Three proposed lower bounds for Li₂⁵⁺ at R = 1.1

In atomic units and in the continuum, h = −∇²/2 − 3/r₁ − 3/r₂, with the centres fixed 1.1 apart. E is its lowest level.
Test these claims.
(a) By Teller's theorem the total energy, with the repulsion 9/1.1, is at least that of the separated parts, so E ≥ −9/2 − 9/1.1.
(b) exp(−3r₁ − 3r₂) has the local energy −9 − 9·cos θ, with θ the angle at the electron. Where r₁ = r₂ = 1.1, θ = 60°, and the electron is mostly closer, so E ≥ −9 − 9/2.
(c) The first atom has at least −9/2, and by Newton's theorem its cloud feels at most 3/1.1 from the other centre, so E ≥ −9/2 − 3/1.1.

Final and intermediate bounds are rounded outwards (lower ones down, upper ones up) unless marked otherwise, with their coefficients and those of P rounded in the safe direction. The gap comes from the printed bounds.

1. A bound that holds. Put ξ = (r₁ + r₂)/1.1, η = (r₂ − r₁)/1.1, x = η² and ψ = (ξ + c)^σ·e^(−pξ)P(x), with σ = 6.6/(2p) − 1. Then hψ/ψ + 2p²/1.1² = (GP/P − f)/(2r₁r₂), where y = 1/(ξ + c),
f = σ[2pc + σ + 1 − 2(p(c² − 1) + cσ)y + (σ − 1)(c² − 1)y²] and GP = (1 − x)(p²P − 2P′ − 4xP″) + 4xP′.
By Barta's inequality, P > 0 and GP ≥ P·max f prove that h is at least −2p²/R², with R the distance between the centres. P comes from the power series, and a polynomial is nonnegative on [0, 1] if its coefficients' running sums are.
At p = 2.2, σ = 6.6/4.4 − 1 = 0.5, and c = 0.9 gives f ≤ 2.73 − 0.032y + 0.048y² ≤ 2.73 for 0 < y ≤ 1/1.9.
P = 1 + 1.05x + 0.3x² has GP − 2.73P = 0.01 + 0.0755x + 1.551x² − 1.452x³, with running sums 0.01, 0.0855, 1.6365, 0.1845.
So E ≥ −2·2.2²/1.1² = −8.

2. A trial state. Take e^(−2ξ)Y with Y = 1 + 1.2η². The volume element is (ξ² − η²)dξ dη. So for charges Z₁ and Z₂ and a decay rate w in ξ, ⟨h⟩ = 2⟨w²(ξ² − 1) + (1 − η²)Y′²/Y² − R(Z₁ + Z₂)ξ − R(Z₁ − Z₂)η⟩/(R²⟨ξ² − η²⟩), with separate averages over ξ and η. The weight e^(−4ξ) on ξ > 1 gives ⟨ξ⟩ = 5/4 and ⟨ξ²⟩ = 13/8. Also
Y² = 1 + 2.4η² + 1.44η⁴ and (1 − η²)Y′² = 5.76η² − 5.76η⁴.
The weight Y² has mean 2.088 on |η| < 1, and gives ⟨η²⟩ = 2675/5481 and ⟨(1 − η²)Y′²/Y²⟩ = 32/87. So
⟨h⟩ ≈ 2(2²·0.625 + 0.36782 − 6.6·1.25)/(1.1²(1.625 − 0.48805)), and ⟨h⟩ ≤ −7.824.

3. The claims.
(a) comes to −12.681 (rounded up). That's true, as E ≥ −8, but the argument fails. Teller's theorem is about the Thomas–Fermi functional, not the Schrödinger equation.
(b) comes to −13.5. That's true, as E ≥ −8, but the argument fails. Barta's bound needs the least local energy anywhere, however unlikely the place. On the axis beyond either centre θ = 0, which gives −18.
(c) comes to −7.228 (rounded down), and is false: the trial state lies at least 0.596 below it. Newton's theorem needs a spherical cloud, and the electron can move towards the other centre.

Result: −8 ≤ E ≤ −7.824. The gap is 2.2% of the trial state's total binding, 7.824.